Intermediate Hamiltonians for a Woods–Saxon well

In the continuum in three dimensions, H = −21∇² + V(r), in MeV and fm, with V(r) = −50/(1 + e^((r − 5.5)/0.8)). Bound the lowest level E with ℓ = 2 and with ℓ = 3, by splitting off a solvable Coulomb Hamiltonian H₀ and projecting the rest on N functions. Errors, in brackets, are relative to the binding energy.

Bounds are rounded outwards (lower ones down, upper ones up), and the Sturmians' κ and Z in the safe direction. Errors come from the printed numbers.

Write H = H₀ + W with W > 0. By Cauchy–Schwarz, W ≥ Σ|i⟩(B⁻¹)ᵢⱼ⟨j| for any N functions, where Bᵢⱼ = ⟨i|1/W|j⟩. Bazley takes H₀'s lowest eigenstates, so the levels are bounded below by those of an N×N matrix, but capped at the first level of H₀ that is left out. Ritz's upper bound uses ⟨i|W|j⟩ in place of B⁻¹. Integrals and eigenvalues are enclosed in interval arithmetic, and errors are measured from the middle of a validated node count's interval. The tables give that matrix's lowest eigenvalue, the cap, and the resulting bounds.

For ℓ = 2, −25.44768 < E < −25.44767, and the next level is between −5.432 and −5.431. The base potential −185/r leaves W = 185/r − 50/(1 + e^(1.25r − 6.875)). H₀'s levels begin −34225/756, −34225/1344 and −1369/84, and its first two reduced radial functions are r³e^(−185r/126) and (1 − 185r/504)r³e^(−185r/168). In the first, ⟨1/W⟩ ≈ 0.0654460, whose inverse 15.2798 replaces ⟨W⟩ ≈ 42.4294. For N = 2, with normalized functions, B ≈ [[0.06544598, −0.06493416], [−0.06493416, 0.1714827]] and B⁻¹ ≈ [[24.4751, 9.26782], [9.26782, 9.34087]].
N | matrix's lowest | cap | lower | Ritz | lower, next level
1 | −29.99 | −25.4650 | −30.0 (18%) | −2.8 (89%) | −25.5 (369%)
2 | −28.02 | −1369/84 | −28.1 (10%) | −23.3 (8.4%) | −16.3 (200%)
3 | −26.89 | −11.3178 | −26.9 (5.7%) | −24.75 (2.7%) | −11.32 (108%)
4 | −26.440 | −8.31511 | −26.44 (3.9%) | −25.09 (1.4%) | −9.20 (69%)
6 | −26.134 | −5.03013 | −26.14 (2.7%) | −25.26 (0.74%) | −9.13 (68%)

The deeper base −410/r, tuned for N = 6, has the levels −42025/189, −42025/336 and −1681/21. In its lowest state, ⟨1/W⟩ ≈ 0.003094353, whose inverse 323.169 replaces ⟨W⟩ ≈ 394.937. For N = 2, with normalized functions, B ≈ [[0.00309435, −0.00123988], [−0.00123988, 0.00744626]] and B⁻¹ ≈ [[346.273, 57.6580], [57.6580, 143.896]].
N | matrix's lowest | cap | lower | Ritz | lower, next level
1 | 100.8 | −42025/336 | −125.1 (392%) | 173 (780%) | −126 (2220%)
2 | −6.64 | −1681/21 | −80.1 (215%) | 4.8 (119%) | −80.1 (1370%)
3 | −24.923 | −42025/756 | −55.6 (118%) | −23.6 (7.3%) | −55.6 (924%)
4 | −25.3948 | −40.8406 | −40.9 (61%) | −24.99 (1.8%) | −40.9 (653%)
6 | −25.4589 | −24.7061 | −25.459 (0.045%) | −25.370 (0.31%) | −24.8 (357%)
The cap sets the lower bound on E at N = 1, 2, 3 and 4.

Bound Coulomb states are not complete, but the Sturmians Sₙ, which are r³ e^(−κr) times Laguerre polynomials orthonormal in the weight 1/r, are. With a base −Z/r, they make H₀ + 21κ² diagonal, with entries 42κ(n + 3) − Z for n = 0, 1, …. Projecting W on Sₙ/r then proves E ≥ −21κ² if that diagonal plus B⁻¹ is positive, and no omitted entry is negative. Any Z ≥ 176 keeps W positive, and Z is taken about as large as the omitted entries allow. The Ritz column uses its own κ, at which −21κ² is its result. For N = 1, κ = 1.136 and Z = 190 give the entries −46.864 and 0.848, and B⁻¹ ≈ 46.9238 lifts the first to 0.060. For N = 2, κ = 1.1108 and Z = 233 give the entries −93.0392, −46.3856 and 0.268. Then B ≈ [[0.010040186, −0.0028370170], [−0.0028370170, 0.010187540]], and the sum [[15.0673, 30.1054], [30.1054, 60.1573]] has determinant 0.073.
N | κ | Z | lower | Sturmian Ritz | time
1 | 1.136 | 190 | −27.2 (6.9%) | −21.4 (16%) | 0.2 s
2 | 1.1108 | 233 | −25.92 (1.9%) | −23.9 (6.1%) | 0.5 s
3 | 1.1037 | 278 | −25.59 (0.56%) | −24.81 (2.5%) | 0.8 s
4 | 1.10181 | 323 | −25.494 (0.18%) | −25.13 (1.2%) | 1.1 s
6 | 1.10099 | 416 | −25.4558 (0.032%) | −25.368 (0.31%) | 1.8 s
From below, six Sturmians beat the best result with six bound states.

For ℓ = 3, −16.3589 < E < −16.3588. With the base −185/r, H₀'s levels begin −34225/1344, −1369/84 and about −11.3178, and its first two reduced radial functions are r⁴e^(−185r/168) and (1 − 37r/168)r⁴e^(−37r/42). In the first, ⟨1/W⟩ ≈ 0.18224876, whose inverse 5.48701 replaces ⟨W⟩ ≈ 12.2126. For N = 2, with normalized functions, B ≈ [[0.182249, 0.0100362], [0.0100362, 0.0620535]] and B⁻¹ ≈ [[5.53631, −0.895413], [−0.895413, 16.2599]].
N | matrix's lowest | cap | lower | Ritz
1 | −19.98 | −1369/84 | −20.0 (22%) | −13.2 (19%)
2 | −19.97 | −11.3178 | −20.0 (22%) | −13.3 (19%)
3 | −19.93 | −8.31511 | −20.0 (22%) | −13.7 (16%)
4 | −19.84 | −6.36626 | −19.9 (22%) | −14.0 (14%)
6 | −19.69 | −1369/336 | −19.7 (20%) | −14.3 (13%)

The deeper base −370/r, tuned for N = 6, has the levels −34225/336, −1369/21 and −34225/756. In its lowest state, ⟨1/W⟩ ≈ 0.00795606, whose inverse 125.690 replaces ⟨W⟩ ≈ 154.695. For N = 2, with normalized functions, B ≈ [[0.00795606, −0.00339363], [−0.00339363, 0.0166912]] and B⁻¹ ≈ [[137.626, 27.9819], [27.9819, 65.6010]].
N | matrix's lowest | cap | lower | Ritz
1 | 23.83 | −1369/21 | −65.2 (299%) | 52.9 (423%)
2 | −15.01 | −34225/756 | −45.3 (177%) | −11.9 (27%)
3 | −16.192 | −33.2604 | −33.3 (104%) | −15.40 (5.9%)
4 | −16.3424 | −25.4650 | −25.5 (56%) | −15.99 (2.3%)
6 | −16.3785 | −1369/84 | −16.379 (0.12%) | −16.263 (0.59%)
The cap sets the lower bound on E at N = 1, 2, 3 and 4.

With Sturmians, the entries are 42κ(n + 4) − Z. For N = 1, κ = 0.934 and Z = 196 give the entries −39.088 and 0.14, and B⁻¹ ≈ 39.1043 lifts the first to 0.016. For N = 2, κ = 0.9 and Z = 226 give the entries −74.8, −37 and 0.8. Then B ≈ [[0.013233706, 0.0015882467], [0.0015882467, 0.0078056475]], and the sum [[2.65610, −15.7603], [−15.7603, 94.3192]] has determinant 2.1.
N | κ | Z | lower | Sturmian Ritz | time
1 | 0.934 | 196 | −18.4 (12%) | none found | 0.1 s
2 | 0.9 | 226 | −17.01 (4.0%) | −14.6 (11%) | 0.6 s
3 | 0.8884 | 261 | −16.58 (1.4%) | −14.9 (8.9%) | 0.8 s
4 | 0.8857 | 297 | −16.48 (0.74%) | −16.02 (2.1%) | 1.2 s
6 | 0.88325 | 370 | −16.383 (0.15%) | −16.17 (1.2%) | 1.8 s
From below, these Sturmians don't beat the best result with six bound states.